The total spin of the ground state of a Heisenberg magnet on a trigonal bipyramid

Site i has spin sᵢ and spin vector Sᵢ (ħ = 1). How large can the total spin of a ground state be, and how much does a larger spin cost?
  (a) H = 3S₁·S₂ + 2S₁·S₃ + 2S₁·S₄ + 3S₁·S₅ + 2S₂·S₃ + 2S₂·S₄ + 3S₂·S₅ + S₃·S₄ + 2S₃·S₅, with all spins 3/2
  (b) H = S₁·S₂ + S₁·S₃ + S₁·S₄ + S₁·S₅ + S₂·S₃ + S₂·S₄ + S₂·S₅ + S₃·S₄ + S₃·S₅, with all spins 1

(a) First take the state with
  S₁ + S₂ (spin 3) and S₃ + S₄ + S₅ (spin 9/2) coupled to spin 3/2 up, with scalar product −33/2 and ⟨S₁ᶻ⟩ = ⟨S₂ᶻ⟩ = −9/10, ⟨S₃ᶻ⟩ = ⟨S₄ᶻ⟩ = ⟨S₅ᶻ⟩ = 11/10
In a group of sites at its largest spin p, Sᵢ acts as sᵢ/p times the group's spin, and an inner bond gives sᵢsⱼ. The moments follow from a rule: if spins p and q are coupled to total spin S with Sᶻ = S, the first has the mean z component [S(S+1) + p(p+1) − q(q+1)]/(2S + 2). This gives ⟨H⟩ = 3·(9/4) + 2·(−11/4) + 2·(−11/4) + 3·(−11/4) + 2·(−11/4) + 2·(−11/4) + 3·(−11/4) + 9/4 + 2·(9/4) = −25.

Over all pairs of a group with total spin S, Σ Sᵢ·Sⱼ = [S(S+1) − Σ sᵢ(sᵢ+1)]/2. Two groups of sites whose spins add up to p and q have, at total spin S, a scalar product of at least [S(S+1) − p(p+1) − q(q+1)]/2. When a block's field μ equals one of its allowed values of S, S(S+1)/2 − μS is least there. A multiplet of spin 7/2 or more has a member with Σᵢ Sᵢᶻ ≥ 7/2. On it, write H as the sum of the left sides in
  (4/5)(−S₃ᶻ) ≥ −6/5
  S₃·S₄ − 3(S₃ + S₄)ᶻ ≥ (12 − 2·(15/4))/2 − 9 = −27/4
  (3/5)[S₁·(S₄ + S₅) − (5/2)(S₁ + S₄ + S₅)ᶻ] ≥ (3/5)[(35/4 − 15/4 − 12)/2 − 25/4] = −117/20
  (3/5)[S₂·(S₄ + S₅) − (5/2)(S₂ + S₄ + S₅)ᶻ] ≥ −117/20
  (2/5)[(S₁ + S₂)·(S₄ + S₅) − 2(S₁ + S₂ + S₄ + S₅)ᶻ] ≥ (2/5)[(6 − 2·12)/2 − 4] = −26/5
  (3/2)[S₁·S₂ + S₁·S₃ + S₁·S₅ + S₂·S₃ + S₂·S₅ + S₃·S₅ − 2(S₁ + S₂ + S₃ + S₅)ᶻ] ≥ (3/2)[(6 − 4·(15/4))/2 − 4] = −51/4
  (1/2)[S₁·S₂ + S₁·S₃ + S₁·S₅ + S₂·S₃ + S₂·S₅ + S₃·S₅ − 3(S₁ + S₂ + S₃ + S₅)ᶻ] ≥ (1/2)[(12 − 4·(15/4))/2 − 9] = −21/4
  S₁·S₂ + S₁·S₄ + S₂·S₄ − (3/2)(S₁ + S₂ + S₄)ᶻ ≥ (15/4 − 3·(15/4))/2 − 9/4 = −6
  (83/10)Σᵢ Sᵢᶻ ≥ 581/20
The shared terms add up: −4/5 − 1·3 − (3/2)·2 − (1/2)·3 + 83/10 = 0 for S₃ᶻ; −1·3 − (3/5)·(5/2) − (3/5)·(5/2) − (2/5)·2 − 1·(3/2) + 83/10 = 0 for S₄ᶻ; 3/5 + 2/5 + 1 = 2 for S₁·S₄, S₂·S₄; 3/5 + 2/5 + 3/2 + 1/2 = 3 for S₁·S₅, S₂·S₅; −(3/5)·(5/2) − (2/5)·2 − (3/2)·2 − (1/2)·3 − 1·(3/2) + 83/10 = 0 for S₁ᶻ, S₂ᶻ; −(3/5)·(5/2) − (3/5)·(5/2) − (2/5)·2 − (3/2)·2 − (1/2)·3 + 83/10 = 0 for S₅ᶻ; 3/2 + 1/2 + 1 = 3 for S₁·S₂; 3/2 + 1/2 = 2 for S₁·S₃, S₂·S₃, S₃·S₅. So its energy is at least −99/5 = −19.8.

Every ground state therefore has spin at most 5/2, and reaching spin 7/2 costs at least −99/5 + 25 = 26/5 = 5.2. Numerically (uncertified) the two energies are −25.543 and −14.531, so that is 47% of the true cost.

(b) First take the state with
  S₄ + S₅ (spin 2) and S₂ coupled to spin 1 up, with scalar product −3 and ⟨S₂ᶻ⟩ = −1/2, ⟨S₄ᶻ⟩ = ⟨S₅ᶻ⟩ = 3/4
  the singlet S₁·S₃ = −2
A bond between separate factors of the state gives ⟨Sᵢᶻ⟩⟨Sⱼᶻ⟩. This gives ⟨H⟩ = −2 − 3/2 − 3/2 = −5.

A multiplet of spin 3 or more has a member with Σᵢ Sᵢᶻ ≥ 3. On it, write H as the sum of the left sides in
  (1/2)[S₂·(S₄ + S₅) − 3(S₂ + S₄ + S₅)ᶻ] ≥ (1/2)[(12 − 2 − 6)/2 − 9] = −7/2
  (1/2)[(S₁ + S₃)·(S₄ + S₅) − 3(S₁ + S₃ + S₄ + S₅)ᶻ] ≥ (1/2)[(12 − 2·6)/2 − 9] = −9/2
  (1/2)[S₁·S₂ + S₁·S₃ + S₁·S₄ + S₂·S₃ + S₂·S₄ + S₃·S₄ − 3(S₁ + S₂ + S₃ + S₄)ᶻ] ≥ (1/2)[(12 − 4·2)/2 − 9] = −7/2
  (1/2)[S₁·S₂ + S₁·S₃ + S₁·S₅ + S₂·S₃ + S₂·S₅ + S₃·S₅ − 3(S₁ + S₂ + S₃ + S₅)ᶻ] ≥ −7/2
  (9/2)Σᵢ Sᵢᶻ ≥ 27/2
Here 1/2 + 1/2 = 1 for S₂·S₄, S₂·S₅, S₁·S₄, S₁·S₅, S₃·S₄, S₃·S₅, S₁·S₂, S₁·S₃, S₂·S₃; −(1/2)·3 − (1/2)·3 − (1/2)·3 + 9/2 = 0 for S₂ᶻ, S₄ᶻ, S₅ᶻ, S₁ᶻ, S₃ᶻ. So its energy is at least −3/2 = −1.5.

Every ground state therefore has spin at most 2, and reaching spin 3 costs at least −3/2 + 5 = 7/2 = 3.5. Numerically the two energies are −6.000 and 0.000, so that is 58% of the true cost.